Which of these lower bounds are real? 10 electrons in 7 orbitals of nitrosyl fluoride with its N–F bond stretched to 3.00 Å

Nitrosyl fluoride (FNO, SMILES O=NF), with its N–F bond stretched from 1.49 to 3.00 Å. It lies in the xy plane. Bond lengths in Å: O–N 1.14. We keep 10 electrons in 7 localized RHF/cc-pVDZ orbitals, and freeze the other 14. Filled in the mean field: 1 = s(F), 2 = σ(N–F), 3 = πz(O–N), 4 = p(F), 5 = pz(F). Empty: 6 = πz*(O–N), 7 = σ*(O–N–F).
H = Σ h_pq E_pq + ½ Σ (pq|rs) (E_pq E_rs − δ_qr E_ps), where E_pq = a†_p↑ a_q↑ + a†_p↓ a_q↓. It is defined by these rounded integrals, in millihartree, with h_pq = h_qp and (pq|rs) = (qp|rs) = (rs|pq). Any others are small, and are set to zero.
h11 = −6881, h22 = −5365, h33 = −2844, h44 = −5987, h55 = −5986, h66 = −2481, h77 = −3139, h12 = −56, h14 = 5, h17 = 23, h24 = 1, h27 = 1217, h35 = 4, h36 = 44, h47 = 3, h56 = −59
(11|11) = 895, (11|22) = 728, (11|33) = 155, (11|44) = 854, (11|55) = 854, (11|66) = 164, (11|77) = 279, (22|22) = 656, (22|33) = 211, (22|44) = 678, (22|55) = 678, (22|66) = 229, (22|77) = 324, (33|33) = 636, (33|44) = 155, (33|55) = 155, (33|66) = 584, (33|77) = 484, (44|44) = 879, (44|55) = 792, (44|66) = 164, (44|77) = 269, (55|55) = 879, (55|66) = 164, (55|77) = 269, (66|66) = 629, (66|77) = 520, (77|77) = 528
(12|12) = 140, (14|14) = 172, (15|15) = 172, (17|17) = 28, (23|23) = 2, (24|24) = 35, (25|25) = 35, (26|26) = 4, (27|27) = 143, (36|36) = 180, (37|37) = 14, (45|45) = 43, (47|47) = 7, (57|57) = 7, (67|67) = 22
(11|12) = −10, (11|17) = 4, (11|27) = −243, (11|35) = −1, (11|36) = −13, (11|47) = −1, (11|56) = 12, (22|12) = 10, (22|17) = −5, (22|27) = −180, (22|36) = −23, (22|56) = 8, (33|12) = 13, (33|14) = −3, (33|17) = −7, (33|24) = −1, (33|27) = 123, (33|35) = −1, (33|36) = 75, (33|56) = −6, (44|17) = −1, (44|27) = −221, (44|35) = −1, (44|36) = −12, (44|47) = −1, (44|56) = 11, (55|17) = −1, (55|27) = −221, (55|35) = −1, (55|36) = −12, (55|47) = −1, (55|56) = 12, (66|12) = 14, (66|14) = −1, (66|17) = −8, (66|27) = 139, (66|35) = 1, (66|36) = −36, (66|56) = −6, (77|12) = 14, (77|14) = −1, (77|17) = −8, (77|27) = 93, (77|36) = −34, (77|56) = −3
(12|17) = −62, (12|27) = 4, (12|36) = −2, (14|24) = 3, (14|36) = −2, (14|47) = −2, (15|16) = 3, (15|25) = 3, (15|57) = −2, (17|27) = −2, (17|36) = 2, (23|26) = −2, (23|37) = 5, (23|67) = −3, (24|36) = −1, (24|47) = −16, (25|57) = −16, (25|67) = −1, (26|37) = −3, (26|67) = 9, (27|35) = 1, (27|36) = −16, (27|56) = −6, (35|36) = −2, (37|67) = −5, (45|46) = 1

Several shortcuts offer a lower bound on the lowest singlet level without proving a gap. The aim is to refute each with a trial state, or else to prove it properly. The exact low levels and their states were computed first, by diagonalization. No proof relies on them, but they were used to pose the problem, and help to choose where to start and when to stop. A ket such as |2u222d0⟩ is the normalized, spin-adapted configuration with those occupations n1, n2, …, where u and d are single electrons that raise and lower the running spin by ½ (Condon–Shortley phases, creators in orbital order). Numbers are shown rounded, so 0.00 need not be exactly zero, and bounds are rounded outwards. Any number whose inputs aren't all shown comes from unrounded values, and a list of the lowest or largest may stop within a tie.

Setting up
E₁ ≤ E₂ ≤ … are the levels of H on the 196 singlet configurations of 10 electrons.
Measure energies from ⟨2222200|H|2222200⟩ = −30339. The mean field of |2222200⟩, F_pq = h_pq + Σ_r n_r [(pq|rr) − ½(pr|rq)], has F11 = −1288, F22 = −331, F33 = −858, F44 = −400, F55 = −399, F66 = −55, F77 = −88 and F12 = −36, with the rest at most 2 in size.
The lowest diagonal energies:
  |2222200⟩ at 0
  ⟨2u222d0|H|2u222d0⟩ = F66 − F22 − (22|66) + 2(26|26) = −55 + 331 − 229 + 2·4 = 55 (σ → πz*)
  ⟨2222u0d|H|2222u0d⟩ = F77 − F55 − (55|77) + 2(57|57) = −88 + 399 − 269 + 2·7 = 56 (pz(F) → σ*)
  |222u20d⟩ at 57, |2222ud0⟩ at 180, |222u2d0⟩ at 181

A trial state for E₁
Let ψ be the normalized lowest state in a trial space of selected configurations, with the mean μ (an upper bound), the residual r = (H − μ)ψ and the variance σ² = |r|². Select |2222200⟩, |2202220⟩, |2022202⟩, |0222202⟩ and |2uu22dd⟩. Their matrix's lower triangle:
  |2222200⟩: 0
  |2202220⟩: 180, 895
  |2022202⟩: 143, 0, 660
  |0222202⟩: 28, 0, 140, 2763
  |2uu22dd⟩: −22.5, −28, −28, 0, 643.5
Then μ = −62.35 and σ² = 10300. Here ψ = 0.96|2222200⟩ − 0.19|2022202⟩ − 0.18|2202220⟩ + 0.02|2uu22dd⟩ + …. The trial space holds the lowest configuration and the four that couple to it most. It was picked from eight simple trial spaces, favouring those for which the exact level shows that shortcuts fail. If the first level is E and the second is at least β > μ, then ⟨(H − E)(H − β)⟩ ≥ 0 gives Temple's bound E ≥ μ − σ²/(β − μ), whose last term is the loss.

The shortcuts (none of them proved, with Δ = H_ff − μ)
  (a) Temple's formula with the second Ritz value: β = 625.2 gives −62.35 − 10300/688 = −77.3
  (b) Temple's formula with the second diagonal energy: β = 55 gives −62.4 − 10280/117.4 = −150.0
  (c) Weinstein's μ − σ, as some level lies within σ of μ: −62.4 − √10280 = −163.8
  (d) Second order, μ − Σ r²/Δ, as if it overshot: −62.4 − (71²/267 + 60²/1677 + 30²/641 + …) = −85.7
  (e) The line through the lowest configuration's and ψ's variance and mean, at zero variance: −62.35·55000/(55000 − 10300) = −76.7

What could they have missed?
A configuration with coupling r that lies Δ higher should lower a state by the gain √(Δ²/4 + r²) − Δ/2. The gains for ψ add up to 22, as if its residual lay 10280/22.2 = 460 above μ, so any β much above 400 is suspect. But the residual can't warn of a state that ψ barely couples to. Each low configuration, less the gains from those above it:
  |2222200⟩: 0 − 67 = −67, with 0.96 in ψ
  |2u222d0⟩: 55 − 135 = −80, with r = 0
  |2222u0d⟩: 56 − 168 = −112, with r = 0
  |222u20d⟩: 57 − 168 = −111, with r = −2.7

To second order, E₁ ≈ −85. So try to prove E₁ > −163.8, which takes a lower bound on E₁.

A lower bound on E₁
The bootstrap bounds an operator from below by writing it, at fixed electron number and spin, as a constant plus spin-summed squares |O|² = O†O of combinations of aa, a†a† or a†a (the P, Q and G conditions). Its certificates are checked exactly but not printed. The bootstrap of H itself gives E₁ ≥ −122.6. Below, S_pq = ½ a†_p σ a_q is a spin density. In |2222200⟩ the squares add up to 122.6, with 80 from densities, 21 from spin densities, 20 from hole pairs and the rest from electron pairs. That includes 68 from 72|n6 + 0.8(n3 − 2) + 0.6E_27 + 0.5n7 + 0.4E_72 − 0.8 + …|² and 17 from 295|S_36 − 0.2S_63 + …|².

Hence E₁ ≥ −122.6, which is above −150. So (b) and (c) are true.

To second order, E₁ ≈ −85. So try to prove E₁ < −76.7, which takes an upper bound on E₁.

Improving the trial state for E₁
Each addition cancels its share of σ², but brings new residuals.
Candidates to add:
  |22u22d0⟩ (πz → πz*): r = 0.18·156 + 0.965·1.4 + 0.016·17 = 30, Δ = 641, gain 1.4, share 9%
  |2u2220d⟩ (σ → σ*): r = −0.19·389 + 0.965·2.8 − 0.016·8.6 − 0.00013·88 = −71.4, Δ = 267, gain 18, share 50%
  |2002222⟩ (σ² πz² → πz*² σ*²): r = −0.19·180 − 0.181·143 − 0.016·23 = −60.5, Δ = 1677, gain 2.2, share 36%
Add |2u2220d⟩, the best one of these for μ. Then μ = −103.67 and σ² = 15400. Instead, |22u22d0⟩ gives μ = −63.8, σ² = 9150; |2002222⟩ gives μ = −64.6, σ² = 6940.

Hence E₁ ≤ −103.6, which is below −85.7. So (a), (d) and (e) are false.

Result
So E₁ lies in [−122.6, −103.6], a window of 19.
  (a) −77.3: false, by at least 26
  (b) −150.0: true, with at least 27 to spare
  (c) −163.8: true, with at least 41 to spare
  (d) −85.7: false, by at least 17
  (e) −76.7: false, by at least 26
Diagonalization gives E₁ = −121.10 and E₂ = −111 (computed). So (b) reached a true bound from a false β.

A second case: 9 electrons in a doublet, with the same Hamiltonian

Several shortcuts offer a lower bound on the lowest doublet level without proving a gap. The aim is to refute each with a trial state, or else to prove it properly. Again the exact levels and states were used to pose the problem, and help to choose where to start and when to stop.

Setting up
E₁ ≤ E₂ ≤ … are the levels of H on the 490 doublet configurations of 9 electrons.
Measure energies from ⟨2u22200|H|2u22200⟩ = −30008. The mean field of |2u22200⟩ has F11 = −1946, F22 = −659, F33 = −1068, F44 = −1060.5, F55 = −1059.5, F66 = −282, F77 = −340.5, F12 = −41, F27 = 92 and F36 = 23, with the rest at most 7 in size.
The lowest diagonal energies:
  |2u22200⟩ at 0
  ⟨2222u00|H|2222u00⟩ = F22 − F55 + ½(22|22) − (22|55) + ½(25|25) = −659 + 1059.5 + ½·656 − 678 + ½·35 = 68 (pz(F) → σ)
  ⟨222u200|H|222u200⟩ = F22 − F44 + ½(22|22) − (22|44) + ½(24|24) = −659 + 1060.5 + ½·656 − 678 + ½·35 = 69 (p(F) → σ)
  |22u2d0u⟩ at 250.5

A trial state for E₁
Select |2u22200⟩, |202220u⟩ and |2u02220⟩. Their matrix's lower triangle:
  |2u22200⟩: 0
  |202220u⟩: 182, 394
  |2u02220⟩: 180, 0, 861
Then μ = −100.66 and σ² = 15500. Here ψ = 0.92|2u22200⟩ − 0.34|202220u⟩ − 0.17|2u02220⟩. The trial space holds the lowest configuration and the two that couple to it most. It was picked from eight simple trial spaces, favouring those for which the exact level shows that shortcuts fail.

The shortcuts (none of them proved, with Δ = H_ff − μ)
  (a) Temple's formula with the second Ritz value: β = 455.8 gives −100.66 − 15500/556.5 = −128.5
  (b) Temple's formula with the second diagonal energy: β = 68 gives −100.7 − 15500/168.7 = −192.6
  (c) Weinstein's μ − σ, as some level lies within σ of μ: −100.656 − √15498.6 = −225.1
  (d) Second order, μ − Σ r²/Δ, as if it overshot: −100.7 − (98²/1386 + 50²/576 + 31²/396 + …) = −116.4
  (e) The line through the lowest configuration's and ψ's variance and mean, at zero variance: −100.7·74100/(74100 − 15500) = −127.3

What could they have missed?
The gains for ψ add up to 16, as if its residual lay 15500/15.7 = 990 above μ, so any β much above 890 is suspect. Each low configuration, less the gains from those above it:
  |2u22200⟩: 0 − 115 = −115, with 0.92 in ψ
  |2222u00⟩: 68 − 213 = −145, with r = 0
  |222u200⟩: 69 − 213 = −144, with r = 0.92
  |22u2d0u⟩: 250.5 − 95 = 155.5, with r = 0
In fact the exact state has under 5% of its weight on ψ, and a large part on |2222u00⟩, so give that configuration a trial state of its own.

A trial state for E₁
Select |2222u00⟩. Then μ = 68.0 and σ² = 148000.
Candidates to add:
  |2202u20⟩ (πz² → πz*²): r = 180, Δ = 877, gain 36, share 22%
  |2u22u0d⟩ (σ → σ*): r = −253.5, Δ = 518, gain 103, share 43%
  |2u22d0u⟩: r = −169, Δ = 438, gain 58, share 19%
  |2022u02⟩ (σ² → σ*²): r = 143, Δ = 1450, gain 14, share 14%
This step's goal is to bring μ below −100.7. Steps of up to four configurations were tried, but the best of each size falls short of that, so settle for a smaller one. Add |2202u20⟩, |2u22u0d⟩ and |2u22d0u⟩, the best three of these for μ. Then μ = −86.19 and σ² = 33960.
Candidates to add:
  |22u2ud0⟩: r = −0.16·120 − 0.92·16 − 0.31·21 − 0.20·14 = −43, Δ = 634, gain 2.9, share 5%
  |2u02u2d⟩ (σ πz² → πz*² σ*): r = 0.31·180 + 0.16·288 = 101.9, Δ = 1579, gain 6.5, share 31%
  |2u02d2u⟩: r = 0.20·180 + 0.16·189 = 66, Δ = 1499, gain 2.9, share 13%
  |2022u02⟩: r = −0.31·607 + 0.916·143 − 0.20·328 = −123, Δ = 1604, gain 9.4, share 45%
This step's goal is to bring μ below −100.7. Steps of one configuration were tried first, but the best falls short of that. Add |2u02u2d⟩ and |2022u02⟩, the best two of these for μ. Then μ = −108.78 and σ² = 10300.

To second order, E₁ ≈ −118. So try to prove E₁ > −225.1, which takes a lower bound on E₁.

A lower bound on E₁
The bootstrap of H itself gives E₁ ≥ −121.2. In |2222u00⟩ the squares add up to 189.2, with 139 from densities, 9 from spin densities, 27 from hole pairs and the rest from electron pairs. That includes 109 from 289|n6 + (n3 − 2) + 0.7n7 + 0.4E_27 + 0.4E_72 + 0.3 + …|² and 25 from 216|E_36 + 0.2E_63 + 0.13 + …|².

Hence E₁ ≥ −121.2, which is above −127.3. So (a), (b), (c) and (e) are true.

To second order, E₁ ≈ −118.1. So try to prove E₁ < −116.4, which takes an upper bound on E₁.

Improving the trial state for E₁
The largest |r| are 63 on |2u02d2u⟩, 46 on |2002u22⟩ and 44 on |22u2ud0⟩. This step's goal is to bring the upper bound on E₁ below −116.5. Of the cuts on |r| that were tried (50, 30 and 20), take the highest that meets the goal. Add all above 30, and then any whose new residuals are above it, which takes the trial space from six to 10 configurations. Then μ = −117.8 and σ² = 2340.

Hence E₁ ≤ −117.8, which is below −116.4. So (d) is false.

Result
So E₁ lies in [−121.2, −117.8], a window of 3.4.
  (a) −128.5: true, with at least 7.3 to spare
  (b) −192.6: true, with at least 71 to spare
  (c) −225.1: true, with at least 103 to spare
  (d) −116.4: false, by at least 1.4
  (e) −127.3: true, with at least 6 to spare
Diagonalization gives E₁ = −120.66 and E₂ = −120 (computed). So (a) and (b) reached a true bound from a false β.